The lowest σ level of ON¹⁴⁺ at R = 0.3, by local energies

In atomic units and in the 3D continuum, one electron has h = −∇²/2 − 8/r₁ − 7/r₂, with the two centres fixed 0.3 apart. Bound its lowest energy E.

Final and intermediate bounds are rounded outwards (lower ones down, upper ones up), with their coefficients and those of P rounded in the safe direction. Gaps come from the printed bounds.

1. The united atom. Giving the centres 8/15 and 7/15 of the kinetic energy makes h an average of two atoms of charge 15: E ≥ −15²/2 = −112.5.

2. Separation. Put ξ = (r₁ + r₂)/0.3, η = (r₂ − r₁)/0.3, x = (1 − η)/2 and ψ = (ξ + c)^σ·e^(βη − pξ)P(x), with σ = 4.5/(2p) − 1. Then hψ/ψ + 2p²/0.3² = (GP/P − f)/(2r₁r₂), where y = 1/(ξ + c),
f = σ[2pc + σ + 1 − 2(p(c² − 1) + cσ)y + (σ − 1)(c² − 1)y²] and GP = x(1 − x)(4(p² − β²)P + 4βP′ − P″) + (1 − 2x)((2β − 0.3)P − P′).
By Barta's inequality, P > 0 and GP ≥ P·max f prove that h is at least −2p²/R², with R the distance between the centres. P comes from the power series, and a polynomial is nonnegative on [0, 1] if its coefficients' running sums are.
At p = 1.9, σ = 4.5/3.8 − 1 ≈ 0.18421, and c = 1 gives f ≤ 0.92 − 0.06y ≤ 0.92 for 0 < y ≤ 1/2.
With β = 0.4, P = 1 − 0.5x + 2.8x² has GP − 0.92P = 0.08 + 0.01x + 5.184x² + 33.78x³ − 38.64x⁴, with running sums 0.08, 0.09, 5.274, 39.054, 0.414.
So E ≥ −2·1.9²/0.3² = −722/9 ≥ −80.223.
At p = 1.7, σ = 4.5/3.4 − 1 ≈ 0.32353, and c = 0.9 gives f ≤ 1.419 + 0.021y + 0.042y² ≤ 1.442 for 0 < y ≤ 1/1.9.
With β = 0.5, P = 1 − 0.75x + 1.68x² − 0.05x³ + 0.98x⁴ has GP − 1.442P = 0.008 − 0.0035x + 0.07344x² + 0.0459x³ + 8.81404x⁴ + 1.6648x⁵ − 10.3488x⁶, with running sums 0.008, 0.0045, 0.07794, 0.12384, 8.93788, 10.60268, 0.25388.
So E ≥ −2·1.7²/0.3² = −578/9 ≥ −64.223.
At p = 1.646, σ = 4.5/3.292 − 1 ≈ 0.36695, and c = 0.9 gives f ≤ 1.5889 − 0.0128y + 0.0442y² ≤ 1.5945 for 0 < y ≤ 1/1.9.
With β = 0.5, P = 1 − 0.9x + 1.41x² − 0.31x³ + 0.61x⁴ + 0.07x⁵ + 0.17x⁶ has GP − 1.5945P = 0.0055 + 0.002314x − 0.0020466x² + 0.04737484x³ + 0.15826092x⁴ − 0.06633212x⁵ + 2.91781244x⁶ − 1.2942736x⁷ − 1.67233488x⁸, with running sums 0.0055, 0.007814, 0.0057674, 0.05314224, 0.21140316, 0.14507104, 3.06288348, 1.76860988, 0.096275.
So E ≥ −2·1.646²/0.3² ≥ −60.208.

3. A trial state. Take e^(−1.5ξ)Y with Y = 1 + 0.24η + 0.6η² + 0.09η³. The volume element is (ξ² − η²)dξ dη. So for charges Z₁ and Z₂ and a decay rate w in ξ, ⟨h⟩ = 2⟨w²(ξ² − 1) + (1 − η²)Y′²/Y² − R(Z₁ + Z₂)ξ − R(Z₁ − Z₂)η⟩/(R²⟨ξ² − η²⟩), with separate averages over ξ and η. The weight e^(−3ξ) on ξ > 1 gives ⟨ξ⟩ = 4/3 and ⟨ξ²⟩ = 17/9. Also
Y² = 1 + 0.48η + 1.2576η² + 0.468η³ + 0.4032η⁴ + 0.108η⁵ + 0.0081η⁶ and (1 − η²)Y′² = 0.0576 + 0.576η + 1.512η² + 0.072η³ − 1.4967η⁴ − 0.648η⁵ − 0.0729η⁶.
The weight Y² has mean about 1.500997 on |η| < 1, and gives ⟨η⟩ = 8560/47759, ⟨η²⟩ ≈ 0.428617 and ⟨(1 − η²)Y′²/Y²⟩ ≈ 0.167786. So
⟨h⟩ ≈ 2(1.5²·0.88889 + 0.167786 − 4.5·1.33333 − 0.3·0.179233)/(0.3²(1.88889 − 0.428617)), and ⟨h⟩ ≤ −59.136.

Result: −60.208 ≤ E ≤ −59.136. Relative to the trial state's total binding, 59.136, the gaps are 90.2% (united atom), 35.7% (P of degree 2), 8.6% (P of degree 4) and 1.8% (P of degree 6). Numerical separation gives −59.157 (uncertified), 1.051 above the lower bound and 0.021 below the upper. At p = 1.646, the best functions of ξ and η would have max f ≈ 1.59225 and min GP/P ≈ 1.66152 (uncertified), where the proof has 1.5945 for both.
With the centres' own energy 56/0.3, the total lies between 126.458 and 127.531, at least 158.458 above the separated limit −32.

Second case. One electron has h = −∇²/2 − 8/r₁ − 7/r₂, with the two centres fixed 0.45 apart.

1. The united atom. As in the last case.

2. Separation. Put ξ = (r₁ + r₂)/0.45, η = (r₂ − r₁)/0.45, x = (1 − η)/2 and ψ = (ξ + c)^σ·e^(βη − pξ)P(x), with σ = 6.75/(2p) − 1. Then hψ/ψ + 2p²/0.45² = (GP/P − f)/(2r₁r₂), where y = 1/(ξ + c),
f = σ[2pc + σ + 1 − 2(p(c² − 1) + cσ)y + (σ − 1)(c² − 1)y²] and GP = x(1 − x)(4(p² − β²)P + 4βP′ − P″) + (1 − 2x)((2β − 0.45)P − P′).
At p = 2.7, σ = 6.75/5.4 − 1 = 0.25, and c = 1 gives f ≤ 1.67 − 0.12y ≤ 1.67 for 0 < y ≤ 1/2.
With β = 0.8, P = 1 − 0.6x + 5.3x² + 2.6x³ + 10x⁴ has GP − 1.67P = 0.08 + 0.292x + 0.304x² + 5.638x³ + 220.04x⁴ + 45.84x⁵ − 266x⁶, with running sums 0.08, 0.372, 0.676, 6.314, 226.354, 272.194, 6.194.
So E ≥ −2·2.7²/0.45² = −72.
At p = 2.36, σ = 6.75/4.72 − 1 ≈ 0.43008, and c = 0.9 gives f ≤ 2.443 + 0.053y + 0.047y² ≤ 2.484 for 0 < y ≤ 1/1.9.
With β = 1, P = 1 − 0.94x + 2.6x² + 0.57x³ + 3.06x⁴ + 2.46x⁵ + 2.99x⁶ has GP − 2.484P = 0.006 + 0.01636x + 0.055504x² + 0.033156x³ + 0.089808x⁴ + 0.129576x⁵ + 126.7543x⁶ − 71.341448x⁷ − 54.652416x⁸, with running sums 0.006, 0.02236, 0.077864, 0.11102, 0.200828, 0.330404, 127.084704, 55.743256, 1.09084.
So E ≥ −2·2.36²/0.45² ≥ −55.01.

3. A trial state. Take e^(−2ξ)Y with Y = 1 + 0.6η + 1.4η² + 0.4η³. The weight e^(−4ξ) on ξ > 1 gives ⟨ξ⟩ = 5/4 and ⟨ξ²⟩ = 13/8. Also
Y² = 1 + 1.2η + 3.16η² + 2.48η³ + 2.44η⁴ + 1.12η⁵ + 0.16η⁶ and (1 − η²)Y′² = 0.36 + 3.36η + 8.92η² + 3.36η³ − 7.84η⁴ − 6.72η⁵ − 1.44η⁶.
The weight Y² has mean 6731/2625 on |η| < 1, and gives ⟨η⟩ = 2772/6731, ⟨η²⟩ = 10487/20193 and ⟨(1 − η²)Y′²/Y²⟩ = 4094/6731. So
⟨h⟩ ≈ 2(2²·0.625 + 0.60823 − 6.75·1.25 − 0.45·0.41183)/(0.45²(1.625 − 0.51934)), and ⟨h⟩ ≤ −49.26.

Result: −55.01 ≤ E ≤ −49.26. Relative to the trial state's total binding, 49.26, the gaps are 128% (united atom), 46.2% (P of degree 4) and 11.7% (P of degree 6). Numerical separation gives −49.32 (uncertified). At p = 2.36, the best functions of ξ and η would have max f ≈ 2.4776 and min GP/P ≈ 3.0857 (uncertified), where the proof has 2.484 for both.
With the centres' own energy 56/0.45, the total lies between 69.43 and 75.19, at least 101.43 above the separated limit −32.